Choosing operators to bound an electron attachment energy: H₇⁻ on a triangular lattice with spacing 2.25 Å

H₇⁻, on the sites (0,3), (1,2), (2,1), (2,2), (3,1), (3,2), (4,0) of a triangular lattice (axes at 60°) with spacing 2.25 Å. We keep all 8 electrons, in 7 atom-centred combinations of RHF/STO-6G orbitals. They are 1 = s(H1), 2 = s(H2), 3 = s(H3), 4 = s(H4), 5 = s(H5), 6 = s(H6), 7 = s(H7).

Let a_p and b_p remove an up and a down electron from orbital p, and E_pq = a_p†a_q + b_p†b_q. Then H = Σ h_pq E_pq + ½ Σ (pq|rs) (E_pq E_rs − δ_qr E_ps) is defined by these rounded integrals, with h_pq = h_qp and (pq|rs) = (qp|rs) = (rs|pq). Any others are set to zero. That can drop small repulsion integrals, apart from their mean field, which we add to h. With that and the rounding, this H is only a model of the active space. Energies are in millihartree.
h11 = −1202, h22 = −1515, h33 = −1563, h44 = −1660, h55 = −1630, h66 = −1417, h77 = −1248, h12 = −35, h13 = 3, h14 = 1, h23 = −35, h24 = −35, h25 = 4, h26 = 3, h34 = −35, h35 = −36, h36 = 4, h37 = 1, h45 = −35, h46 = −35, h47 = 3, h56 = −35, h57 = −35, h67 = 1
(11|11) = 778, (11|22) = 234, (11|33) = 117, (11|44) = 136, (11|55) = 89, (11|66) = 89, (11|77) = 65, (22|22) = 783, (22|33) = 234, (22|44) = 234, (22|55) = 136, (22|66) = 117, (22|77) = 89, (33|33) = 782, (33|44) = 234, (33|55) = 234, (33|66) = 135, (33|77) = 136, (44|44) = 785, (44|55) = 234, (44|66) = 234, (44|77) = 117, (55|55) = 785, (55|66) = 234, (55|77) = 235, (66|66) = 780, (66|77) = 136, (77|77) = 778
(11|12) = −5, (22|12) = −6, (22|23) = −5, (22|24) = −5, (22|34) = 2, (33|23) = −5, (33|24) = 2, (33|34) = −4, (33|35) = −5, (33|45) = 2, (44|23) = 2, (44|24) = −5, (44|34) = −5, (44|35) = 2, (44|45) = −5, (44|46) = −6, (44|56) = 2, (55|34) = 2, (55|35) = −6, (55|45) = −4, (55|46) = 2, (55|56) = −6, (55|57) = −7, (66|45) = 2, (66|46) = −5, (66|56) = −5, (77|57) = −5

Let E₁ be the lowest energy of this finite-basis H for 8 electrons with total spin 0 (sector 1), and E₂ that for 9 electrons with total spin 1/2 (sector 2), in the same orbitals. To bound E₂ − E₁ we need both energies from both sides. ⟨H⟩ is linear in the moments γ_pq = ⟨E_pq⟩ and Γ(pq|rs) = ⟨E_pq E_rs⟩ − δ_qr γ_ps, the spin-free one- and two-electron reduced density matrices (RDMs). As H is real, we can take the state to be real, with γ_pq = γ_qp and Γ(pq|rs) = Γ(rs|pq) = Γ(qp|sr). Minimizing ⟨H⟩ over all values of the moments that meet a chosen set of necessary conditions is a semidefinite program, and gives a lower bound (the variational 2-RDM method, or bootstrap).

Our operators are the excitations E_pq, the triplet excitations M_pq = √6 b_p†a_q, the singlet pairs S_pq = b_q a_p + b_p a_q, the triplet pairs T_pq = √6 a_q a_p, the hole pairs S† and T†, and c_p = √2 a_p and c†. The square roots only clear fractions. Averaging a state over all directions of its spin leaves γ and Γ unchanged, so we always do so, for trial states too. Then γ and Γ determine the averages of our operators' products. Normal ordering gives
⟨S_pq†S_rs⟩ = Γ(pr|qs) + Γ(ps|qr)
For holes, add 2δ_pq w_rs + 2δ_rs w_pq − δ_ps w_rq − δ_rq w_ps to each Γ(pq|rs), where w = δ − γ.

The N-representability conditions that we impose are:
- Sum rules, two for the number of electrons and one for the total spin: in sector 1, Σ γ_pp = 8, Σ_r Γ(pq|rr) = 7γ_pq and Σ_r Γ(pr|rq) = −2γ_pq, and in sector 2, Σ γ_pp = 9, Σ_r Γ(pq|rr) = 8γ_pq and Σ Γ(pq|qp) = −24.
- Box bounds: 0 ≤ γ_pp ≤ 2, 0 ≤ Γ(pp|qq) ≤ 4, and any other γ is within ±1 and Γ within ±2.
- ⟨A†A⟩ ≥ 0 for each single operator A above.
- The square O†O has ⟨O†O⟩ ≥ 0 for every real combination O of the operators in a chosen basis, so that their moment matrix ⟨A†B⟩ is positive semidefinite. It has a block for each type of operator, and the constant 1 counts as type E. Complete blocks give the P (S, T), Q (S†, T†) and G (E, M) conditions.

This H is small enough to diagonalize, so we do that first. To make a trial state for each sector, we take the main kets of its exact lowest state, and optimize and round their amplitudes. Each trial state, which we don't normalize, gives an upper bound. In its kets, pq creates the singlet pair a_p†b_q† + a_q†b_p†, pp creates a_p†b_p†, and a lone p creates a_p†.
ψ₁ = 10|12 33 46 57⟩ − 8|12 36 44 57⟩ + 8|12 36 47 55⟩ − 6|13 22 46 57⟩ + 5|12 34 57 66⟩ − 4|12 36 45 77⟩ + 3|11 23 46 57⟩ + 3|13 26 44 57⟩ + 3|14 22 36 57⟩ − 3|14 25 37 66⟩ + 3|17 24 35 66⟩ + 2|11 33 46 57⟩ − 2|11 36 44 57⟩ + 2|12 33 46 77⟩ + 2|12 33 57 66⟩ − 2|12 36 44 77⟩ − 2|13 22 57 66⟩ − 2|14 23 55 67⟩ − 2|15 24 33 67⟩ + |11 36 47 55⟩ + |12 33 44 57⟩ + |12 33 46 55⟩ − |12 33 47 66⟩ + |12 34 66 77⟩ − |12 36 44 55⟩ − |13 22 46 77⟩ − |15 22 37 46⟩ − |16 27 33 45⟩ − |17 22 36 55⟩ + |17 22 46 55⟩ + |22 33 46 57⟩ − |22 36 44 57⟩
Its energy is U₁ ≈ −6597.051, and its correlation energy, counted from the determinant of its most occupied natural orbitals, is 523. The orbitals hold 1.03, 1.15, 1.26, 1.25, 1.15, 1.11 and 1.05 electrons.

ψ₂ = 10|11 23 55 67 4⟩ − 8|11 23 57 66 4⟩ − 7|11 23 56 77 4⟩ − 7|13 22 55 67 4⟩ + 6|13 22 56 77 4⟩ + 5|11 23 44 57 6⟩ − 5|11 24 55 67 3⟩ + 5|11 24 56 77 3⟩ + 5|13 22 57 66 4⟩ + 4|11 24 57 66 3⟩ − 4|11 25 33 67 4⟩ + 4|11 25 44 67 3⟩ − 4|12 33 56 77 4⟩ + 3|11 23 45 77 6⟩ + 3|11 23 46 55 7⟩ + 3|12 33 55 67 4⟩ − 3|12 33 57 66 4⟩ + 3|14 22 55 67 3⟩ − 3|14 22 56 77 3⟩ − 3|14 22 57 66 3⟩ + 2|11 23 44 77 6⟩ − 2|11 23 45 66 7⟩ − 2|11 23 66 77 4⟩ − 2|11 24 33 57 6⟩ + 2|11 33 55 67 4⟩ − 2|11 33 56 77 4⟩ − 2|11 33 57 66 4⟩ − 2|11 37 44 56 2⟩ − 2|11 44 55 67 3⟩ + 2|11 44 56 77 3⟩ − 2|12 44 55 67 3⟩ + 2|12 44 56 77 3⟩ + 2|12 44 57 66 3⟩ − 2|13 22 44 57 6⟩ − 2|13 22 45 77 6⟩ − 2|13 22 46 55 7⟩ + 2|13 22 66 77 4⟩ − 2|13 44 56 77 2⟩ + 2|15 22 33 67 4⟩ − 2|15 22 44 67 3⟩ − |11 22 45 67 3⟩ − |11 22 55 67 3⟩ + |11 22 55 67 4⟩ + |11 22 56 77 3⟩ − |11 22 56 77 4⟩ + |11 22 57 66 3⟩ − |11 22 57 66 4⟩ − |11 23 55 66 4⟩ − |11 23 55 77 4⟩ − |11 24 33 77 6⟩ + |11 24 66 77 3⟩ − |11 25 36 77 4⟩ − |11 26 33 47 5⟩ − |11 26 37 55 4⟩ + |11 44 57 66 3⟩ − |12 33 66 77 4⟩ − |13 22 44 77 6⟩ + |13 22 45 66 7⟩ + |13 44 55 67 2⟩ + |14 22 33 77 6⟩ − |14 22 66 77 3⟩ − |14 25 33 77 6⟩
Its energy is U₂ ≈ −6211.369. The orbitals hold 1.64, 1.27, 1.10, 1.11, 1.31, 1.22 and 1.35 electrons. We also solve each sector with complete blocks beforehand, and use those bounds and the exact energies to decide when to stop.

Each sector's gap is its U minus its lower bound, a gain is a rise of that bound, and the window on E₂ − E₁ is the sum of the two gaps. We use one basis for both sectors. We start with these operators in the basis:
Complete blocks: E, M, S, T
The bounds are then −6723.5 and −6303.5.

At each step we look for single operators or groups of up to three that would rule out either sector's minimizer, and shortlist them by cheap estimates that use the trial states. We try each candidate by solving both sectors again, and keep the one that narrows the window most per operator. Those that we show or work through are picked afterwards: the winner, the best for each sector alone, and a sample that favours the better ones. We give each with the lowest eigenvalue that its block would have at each sector's minimizer. It can gain only where that is negative. Choices are made before rounding, and ties or very near ties are broken arbitrarily. Gains, losses and computed bounds follow from the rounded gaps, so a very small gain or loss shows as zero. Moments, matrix entries, weights and other diagnostics are each rounded from unrounded values, so they can disagree in the last digits, or show as zero when small. Numbers are computed in floating point unless they are called proved. Proved bounds are rounded outwards, and their differences come from the printed numbers. By the minimizer we mean the optimal moments, taken near their analytic centre if they aren't unique.

The dual solution is a certificate: it writes ⟨H⟩ as the bound plus nonnegative terms, such as weighted squares. A term's slack is its value in ψ, so the slacks add up to the gap and show where the bound, or ψ, falls short. In a tight certificate, an operator's square can therefore have a large weight only if the operator nearly annihilates ψ. A certificate's split into squares isn't unique, so squares that we quote in different places can come from different splits.

Step 1. The gaps are 126.4 and 92.1. We try 16 candidates, and show 11.
The minimizer in sector 1 has γ12 = 0.54 (0.22 in ψ₁; coefficient −70 in ⟨H⟩) and γ22 = 1.19 (1.15 in ψ₁). For A = S22† and B = S12†,
⟨A†A⟩ = 4 − 4γ22 + 2Γ(22|22) = 0
⟨A†B⟩ = −2γ12 + 2Γ(12|22) = −0.38, ⟨B†B⟩ = 2 − γ11 − γ22 + Γ(11|22) + Γ(12|21) = 1.15
So O = A + 0.3B has ⟨O†O⟩ = −0.12, against 0.042 in ψ₁.
add | eigenvalue in sector 1 | in sector 2 | gain in sector 1 | in sector 2
S11†, S12† | −0.12 | −0.029 | 5.7 | 0.4
S11†, S22† | −0.079 | −0.027 | 0.7 | 0.0
S12†, S22† | −0.11 | −0.11 | 5.5 | 4.5
S13†, S22† | −0.075 | −0.11 | 1.4 | 1.4
S22†, S23† | −0.053 | −0.075 | 2.0 | 2.4
S23†, S33† | −0.052 | −0.062 | 2.0 | 2.1
S33†, S36†, S44† | −0.10 | −0.18 | 2.0 | 2.2
S46†, S66† | −0.068 | −0.066 | 2.8 | 1.5
S55†, S57† | −0.10 | −0.12 | 4.7 | 5.3
S57†, S77† | −0.11 | −0.026 | 5.5 | 0.6
T12†, T23†, T24† | −0.13 | −0.16 | 0.8 | 2.4
We keep S12† and S22†. To see why S22† and S12† go together, note that S22†|11 33 46 57⟩ = −S12†|12 33 46 57⟩. These kets have amplitudes 2 and 10 in ψ₁, so they cancel in S22† + 0.2 S12†. Its square averages to 0.014 in ψ₁, against 0.047 for S22† alone. The new certificate in sector 1 has S12† in the square of S22† + 0.14 S12†, with weight 94, and its cross terms with S12† supply −54 of the coefficient −70 of γ12 in ⟨H⟩.

Step 2. The gaps are 120.9 and 87.6. We try 25 candidates, and show 7.
Sector 1. Terms with most slack, taking at most one from each block: the square of E22 + 0.87 E33 + 0.65 E44 − 2.81 + … with weight 111 has 23; the square of M12 + 0.9 M22 + 0.55 M32 − 0.51 M55 + … with weight 3.4 has 6.
Sector 2. Slack in each block or other part of the certificate, leaving out any that rounds to zero: single operators 5, E 53, M 26, S 2, S† 2.
The minimizer in sector 1 has γ12 = 0.48 (0.22 in ψ₁; coefficient −70 in ⟨H⟩) and γ11 = 1.12 (1.03 in ψ₁). For A = S11† and B = S12†,
⟨A†A⟩ = 4 − 4γ11 + 2Γ(11|11) = 0
⟨A†B⟩ = −2γ12 + 2Γ(11|12) = −0.47, ⟨B†B⟩ = 2 − γ11 − γ22 + Γ(11|22) + Γ(12|21) = 1.11
So O = A + 0.4B has ⟨O†O⟩ = −0.20, against 0.17 in ψ₁.
add | eigenvalue 1 | eigenvalue 2 | gain 1 | gain 2
S11† | −0.17 | −0.14 | 9.7 | 3.4
S14†, S44† | −0.091 | −0.11 | 0.6 | 1.1
S25† | −0.026 | −0.016 | 0.5 | 0.2
S44† | −0.052 | −0.051 | 0.0 | 0.0
S44†, S46† | −0.12 | −0.13 | 3.4 | 3.8
S44†, S46†, S55† | −0.17 | −0.14 | 3.7 | 3.8
S44†, S55†, S57† | −0.15 | −0.13 | 4.7 | 5.4
We keep S11†, which puts a singlet pair into s(H1).

Step 3. The gaps are 111.2 and 84.2. We try 25 candidates, and show 10.
Sector 1. Slack by part: single operators 9, E 76, M 18, S 6, S† 2.
Sector 1. The off-diagonal moments that lower the minimizer's energy most, relative to ψ₁, are γ57 = 0.52 (0.25 in ψ₁; coefficient −70 in ⟨H⟩), γ56 = 0.29 (0.12 in ψ₁; coefficient −70 in ⟨H⟩), γ46 = 0.42 (0.25 in ψ₁; coefficient −70 in ⟨H⟩) and γ23 = 0.36 (0.21 in ψ₁; coefficient −70 in ⟨H⟩).
The minimizer in sector 1 has γ77 = 1.129 (1.05 in ψ₁), γ57 = 0.52 (0.25 in ψ₁; coefficient −70 in ⟨H⟩), γ55 = 1.19, Γ(55|77) = 1.26, Γ(57|75) = 0.21, Γ(57|77) = 0.33 and Γ(77|77) = 0.258. For O = S77† + 0.3 S57†,
⟨O†O⟩ = [4 − 4γ77 + 2Γ(77|77)] + 0.09[2 − γ55 − γ77 + Γ(55|77) + Γ(57|75)] + 0.6[2Γ(57|77) − 2γ57] = 0.000 + 0.104 − 0.228 = −0.124, against 0.088 in ψ₁.
add | eigenvalue 1 | eigenvalue 2 | gain 1 | gain 2
S14† | −0.013 | −0.062 | 0.1 | 0.1
S23†, S33† | −0.17 | −0.14 | 4.3 | 2.7
S23†, S33†, S66† | −0.20 | −0.14 | 4.4 | 2.7
S25† | −0.020 | −0.012 | 0.2 | 0.0
S33†, S36† | −0.082 | −0.10 | 1.1 | 1.7
S35† | −0.012 | −0.0044 | 0.1 | 0.0
S37† | −0.0031 | −0.011 | 0.0 | 0.0
S56† | −0.0060 | −0.0035 | 0.0 | 0.0
S57†, S77† | −0.12 | −0.072 | 4.9 | 0.9
S66† | −0.034 | −0.042 | 0.0 | 0.0
We keep S23† and S33†.

Step 4. The gaps are 106.9 and 81.5. We try 24 candidates, and show 10.
The minimizer in sector 1 has γ46 = 0.40 (0.25 in ψ₁; coefficient −70 in ⟨H⟩) and Γ(44|44) = 0.32 (0.53 in ψ₁). For A = S44†, B = S66† and C = S46†,
⟨A†A⟩ = 4 − 4γ44 + 2Γ(44|44) = 0
⟨A†B⟩ = 2Γ(46|46) = −0.01, ⟨B†B⟩ = 4 − 4γ66 + 2Γ(66|66) = 0
⟨A†C⟩ = −2γ46 + 2Γ(44|46) = −0.30, ⟨B†C⟩ = −2γ46 + 2Γ(46|66) = −0.25, ⟨C†C⟩ = 2 − γ44 − γ66 + Γ(44|66) + Γ(46|64) = 0.93
So O = A + 0.9B + 0.5C has ⟨O†O⟩ = −0.31, against 0.088 in ψ₁.
add | eigenvalue 1 | eigenvalue 2 | gain 1 | gain 2
S14† | −0.065 | −0.095 | 0.5 | 0.5
S24† | −0.061 | −0.040 | 0.9 | 0.4
S26† | −0.014 | −0.028 | 0.2 | 0.2
S34† | −0.032 | −0.040 | 0.8 | 0.7
S34†, S44† | −0.13 | −0.14 | 1.6 | 1.8
S35† | −0.046 | −0.033 | 0.9 | 0.7
S44†, S46† | −0.16 | −0.14 | 3.2 | 3.5
S44†, S46†, S66† | −0.22 | −0.17 | 5.7 | 6.0
S55† | −0.036 | −0.076 | 0.0 | 0.0
S77† | −0.079 | −0.048 | 0.0 | 0.0
We keep S44†, S46† and S66†.

Step 5. The gaps are 101.2 and 75.5. We try 23 candidates, and show 7.
Sector 2. Off the diagonal, the energy is lowered most by γ46 = 0.30 (0.11 in ψ₂; coefficient −70 in ⟨H⟩), γ34 = 0.26 (0.09 in ψ₂; coefficient −70 in ⟨H⟩), γ35 = 0.27 (0.12 in ψ₂; coefficient −72 in ⟨H⟩) and γ57 = 0.54 (0.42 in ψ₂; coefficient −70 in ⟨H⟩).
The minimizer in sector 1 has γ55 = 1.21 (1.15 in ψ₁) and γ57 = 0.50 (0.25 in ψ₁; coefficient −70 in ⟨H⟩). For A = S55†, B = S56† and C = S57†,
⟨A†A⟩ = 4 − 4γ55 + 2Γ(55|55) = 0
⟨A†B⟩ = −2γ56 + 2Γ(55|56) = −0.20, ⟨B†B⟩ = 2 − γ55 − γ66 + Γ(55|66) + Γ(56|65) = 0.70
⟨A†C⟩ = −2γ57 + 2Γ(55|57) = −0.33, ⟨B†C⟩ = −γ67 + Γ(55|67) + Γ(56|75) = 0.27, ⟨C†C⟩ = 2 − γ55 − γ77 + Γ(55|77) + Γ(57|75) = 1.09
So O = A + 0.2B + 0.2C has ⟨O†O⟩ = −0.12, against 0.019 in ψ₁.
add | eigenvalue 1 | eigenvalue 2 | gain 1 | gain 2
S24†, S34† | −0.14 | −0.13 | 4.3 | 2.6
S25† | −0.068 | −0.075 | 0.4 | 0.3
S25†, S55†, S56† | −0.18 | −0.11 | 4.8 | 4.1
S45† | −0.032 | −0.023 | 0.7 | 0.3
S47† | −0.018 | −0.054 | 0.3 | 0.6
S55†, S56†, S57† | −0.19 | −0.15 | 8.0 | 7.8
S55†, S57† | −0.14 | −0.14 | 4.1 | 5.7
We keep S55†, S56† and S57†. Note that S55†|12 33 46 77⟩ = −S57†|12 33 46 57⟩. These kets have amplitudes 2 and 10 in ψ₁, so they cancel in S55† + 0.2 S57†. Its square averages to 0.015 in ψ₁, against 0.057 for S55† alone. The new certificate in sector 1 has S57† in the square of S55† + 0.13 S57† + 0.1 S56† − 0.05 S44† + …, with weight 89, and its cross terms with S57† supply −45 of the coefficient −70 of γ57 in ⟨H⟩.

Step 6. The gaps are 93.2 and 67.7. We try 19 candidates, and show 6.
The minimizer in sector 1 has γ57 = 0.45 (0.25 in ψ₁; coefficient −70 in ⟨H⟩), γ77 = 1.114 (1.05 in ψ₁), γ55 = 1.20, Γ(55|77) = 1.26, Γ(57|75) = 0.13, Γ(57|77) = 0.24 and Γ(77|77) = 0.229. For O = S77† + 0.4 S57†,
⟨O†O⟩ = [4 − 4γ77 + 2Γ(77|77)] + 0.16[2 − γ55 − γ77 + Γ(55|77) + Γ(57|75)] + 0.8[2Γ(57|77) − 2γ57] = 0.002 + 0.172 − 0.336 = −0.162, against 0.17 in ψ₁.
add | eigenvalue 1 | eigenvalue 2 | gain 1 | gain 2
S13† | −0.025 | −0.048 | 0.2 | 0.2
S36† | −0.060 | −0.11 | 0.7 | 1.2
S77† | −0.19 | −0.19 | 6.4 | 3.0
T12†, T24† | 0.18 | −0.031 | 0.0 | 0.1
T12†, T24†, T34† | 0.059 | −0.074 | 0.0 | 0.2
T45†, T56†, T57† | 0.030 | −0.079 | 0.0 | 0.2
We keep S77†, which puts a singlet pair into s(H7). The new certificate in sector 1 has S77† in the square of S77† + 0.09 S57† + …, with weight 137, and its cross terms with S77† supply −51 of the coefficient −70 of γ57 in ⟨H⟩.

Step 7. The gaps are 86.8 and 64.7. We try 20 candidates, and show 7.
The minimizer in sector 1 has Γ(44|44) = 0.31 (0.53 in ψ₁) and γ24 = 0.32 (0.22 in ψ₁; coefficient −70 in ⟨H⟩). For A = S44†, B = S22† and C = S24†,
⟨A†A⟩ = 4 − 4γ44 + 2Γ(44|44) = 0.02
⟨A†B⟩ = 2Γ(24|24) = 0.00, ⟨B†B⟩ = 4 − 4γ22 + 2Γ(22|22) = 0.03
⟨A†C⟩ = −2γ24 + 2Γ(24|44) = −0.21, ⟨B†C⟩ = −2γ24 + 2Γ(22|24) = −0.21, ⟨C†C⟩ = 2 − γ22 − γ44 + Γ(22|44) + Γ(24|42) = 0.71
So O = A + 0.9B + 0.5C has ⟨O†O⟩ = −0.18, against 0.089 in ψ₁.
add | eigenvalue 1 | eigenvalue 2 | gain 1 | gain 2
S24† | −0.11 | −0.077 | 2.5 | 1.0
S36† | −0.10 | −0.12 | 1.0 | 1.3
S47† | −0.043 | −0.060 | 0.5 | 0.4
T12†, T23†, T24† | −0.062 | −0.15 | 0.2 | 1.3
T12†, T24† | 0.18 | −0.032 | 0.0 | 0.1
T12†, T24†, T34† | 0.055 | −0.082 | 0.0 | 0.2
T45†, T56†, T57† | 0.075 | −0.049 | 0.0 | 0.1
We keep S24†, which puts a singlet pair into s(H2) and s(H4).

Step 8. The gaps are 84.3 and 63.7. We try 21 candidates, and show 10.
The minimizer in sector 2 has Γ(16|76) = −0.029 (0.000 in ψ₂; coefficient 0 in ⟨H⟩), Γ(11|77) = 2.08 (2.19 in ψ₂), γ77 = 1.44 (1.35 in ψ₂), γ11 = 1.53, γ66 = 1.230, Γ(17|71) = −1.11 and Γ(66|66) = 0.462. For O = S17† + S66†,
⟨O†O⟩ = [2 − γ11 − γ77 + Γ(11|77) + Γ(17|71)] + [4 − 4γ66 + 2Γ(66|66)] + 4Γ(16|76) = 0.000 + 0.004 − 0.116 = −0.112, against 0.090 in ψ₂.
add | eigenvalue 1 | eigenvalue 2 | gain 1 | gain 2
S16† | −0.016 | −0.057 | 0.0 | 0.1
S17† | −0.0076 | −0.093 | 0.0 | 0.1
S34† | −0.065 | −0.10 | 0.8 | 1.4
S35† | −0.10 | −0.075 | 1.9 | 1.1
S36† | −0.11 | −0.13 | 0.8 | 1.2
S45† | −0.074 | −0.038 | 0.7 | 0.3
S47† | −0.035 | −0.062 | 0.4 | 0.4
S67† | −0.042 | −0.17 | 0.1 | 0.6
T12†, T23†, T24† | −0.079 | −0.14 | 0.1 | 1.3
T12†, T24† | 0.12 | −0.028 | 0.0 | 0.1
We keep S35†, which puts a singlet pair into s(H3) and s(H5).

With 14 operators added, the gaps are 82.4 and 62.6. We stop here, because little is left to gain in this way. Complete blocks would leave 75.5 and 51.4.

The sum-of-squares certificate for the conditions that we chose, rounded to rational numbers and verified in exact arithmetic, proves E₁ ≥ −6679.5. These are some of its main squares:
weight | operator | slack
239 | E44 + 0.54 E22 + 0.45 E66 − 3.51 + … | 12
136 | E33 + 0.46 E22 + 0.23 E11 − 2.09 + … | 11
3.9 | M55 + 0.73 M75 + 0.61 M77 + 0.45 M35 + … | 2
3.3 | M22 + 0.75 M12 + 0.66 M11 + 0.45 M42 + … | 2
Note that M55|12 33 46 57⟩ = −M77|12 33 46 57⟩. So this ket of ψ₁ is annihilated by M55 + M77. Its square averages to 0.84 in ψ₁, against 2.5 for M55 alone.
Note that M22|12 33 46 57⟩ = −M11|12 33 46 57⟩. So this ket of ψ₁ is annihilated by M22 + M11. Its square averages to 1.0 in ψ₁, against 2.5 for M22 alone.

The sum-of-squares certificate for the conditions that we chose, rounded to rational numbers and verified in exact arithmetic, proves E₂ ≥ −6274.0. These are some of its main squares:
weight | operator | slack
149 | E55 + 0.67 E77 + 0.5 E66 − 2.95 + … | 8
131 | E22 + 0.77 E11 + 0.21 E77 − 2.87 + … | 5
6.4 | M75 + 0.83 M55 + 0.47 M35 + 0.45 M65 + … | 1
5.7 | M12 + 0.85 M22 + 0.41 M32 + 0.4 M11 + … | 1
The operator M12 + 0.7 M22 puts an electron into the bonding combination of s(H1) and s(H2), φ1 + 0.7φ2 (where φ_p is orbital p), which already holds 1.94 electrons. So its square averages to only 0.18 in ψ₂, against 0.84 for M12 alone.

With the trial states, we have proved −6679.5 ≤ E₁ ≤ −6597.0 and −6274.0 ≤ E₂ ≤ −6211.3, and so 323.0 ≤ E₂ − E₁ ≤ 468.2. In particular, sector 1 is the lower. This holds for this rounded H, and is not a bound for the real molecule. Our earlier diagonalization gave E₂ − E₁ ≈ 391.7.